Quantum Max Cut on a graph with 7 vertices and 13 edges

On 7 qubits, hᵢⱼ = (1 − SWAPᵢⱼ)/2 projects on a singlet. Bound the top eigenvalue λ of Σ hᵢⱼ over the 13 edges 1–2, 1–6, 2–3, 2–4, 2–6, 2–7, 3–4, 3–7, 4–5, 4–6, 5–6, 5–7, 6–7.

Bounds are rounded outwards (lower ones down, upper ones up). Percentages come from the printed bounds, and the share of λ that the matching achieves is rounded down.

Any state's score bounds λ from below. A maximum cut, {1,4,7} | {2,3,5,6}, misses 2–3, 2–6, 5–6, and scores 10/2 as a product state. Singlets on the matching 1–2, 3–7, 4–5 leave 1/4 on the other edges, and score 3 + 10/4 = 5.5.

From above, a star of d edges has Σh ≤ (d+1)/2, so the positive parts of 2⟨h⟩ − 1 form a fractional matching. Its dual, yᵢ + yⱼ ≥ 1 with y = 1/2 on every vertex, gives λ ≤ (13 + 3.5)/2 = 8.25.

Squares of Hermitian operators are nonnegative, and expand by h² = h and {hᵢⱼ, hᵢₖ} = (hᵢⱼ + hᵢₖ − hⱼₖ)/2. Images are under the 4 symmetries generated by (4 7) and (2 6)(3 5).
  (7 − 3(h₂₄ + h₃₄ + h₄₅ + h₄₆))² = 49 − 19.5(h₂₄ + h₃₄ + h₄₅ + h₄₆) − 4.5(h₂₃ + h₂₅ + h₂₆ + h₃₅ + h₃₆ + h₅₆), weight 4, 2 images
  (3 − 2(h₁₂ + h₁₆ + h₂₆))² = 9 − 6(h₁₂ + h₁₆ + h₂₆), weight 20
  (3 − 2(h₂₃ + h₂₄ + h₃₄))² = 9 − 6(h₂₃ + h₂₄ + h₃₄), weight 7, 4 images
The weighted sum is ≥ 0, with constant 2×4×49 + 20×9 + 4×7×9 = 824. Dropping non-edges, each coefficient of −h should reach 120:
  1–2, 1–6: 20×6 = 120
  2–3, 5–6: 2×4×4.5 + 2×7×6 = 120
  2–4, 2–7, 4–6, 6–7: 4×19.5 + 7×6 = 120
  2–6: 2×4×4.5 + 20×6 = 156
  3–4, 3–7, 4–5, 5–7: 4×19.5 + 7×6 = 120
So λ ≤ 824/120 < 6.8667.

Diagonalization certifies 6.48533 ≤ λ ≤ 6.48534. Measured from the lower end, the stars are 27% off and these squares 5.9%. At level k of a hierarchy, a semidefinite program finds the best sum of squares of degree-k polynomials in Paulis or swaps:
  Pauli level 1 (10 moments): λ ≤ 8.6542, 33% off
  swap level 1 (47 moments): λ ≤ 6.5750, 1.4% off
  Pauli level 2 (47 moments): λ ≤ 6.5203, 0.54% off
  swap level 2 (81 moments, 0.3 s): λ ≤ 6.48534, <0.001% off

Uncertified ⟨h⟩ at swap level 1 (in brackets, the top eigenstate), for one edge of each symmetry class: 0.72 (0.75) on 1–2, 0.22 (0.10) on 2–3, 0.54 (0.58) on 2–4, 0.06 (0.001) on 2–6, 0.61 (0.62) on 3–4. The relaxation puts 7.598 on the 21 pairs within {1…7}, where a total spin ≥ 1/2 allows (7 − 1)(7 + 3)/8 = 7.5. That constraint alone gives 6.5434, closing 35% of the gap.

Total spin 7/2 scores 0. For each lower total spin S, the top eigenvalue, and its bound from swap level 1 with ⟨hS²⟩ = S(S+1)⟨h⟩ imposed:
  S = 5/2, irrep [6,1], dimension 7 − 1 = 6: x/2 ≈ 3.196, where x³ − 13x² + 51x − 56 = 0; bound 3.196
  S = 3/2, irrep [5,2], dimension 21 − 7 = 14: 5.372; bound 5.387
  S = 1/2, irrep [4,3], dimension 35 − 21 = 14: 6.485; bound 6.500
Only S = 1/2 has a bound reaching λ.

By the printed squares alone, the matching achieves 5.5/6.8667 ≥ 80.0% of λ.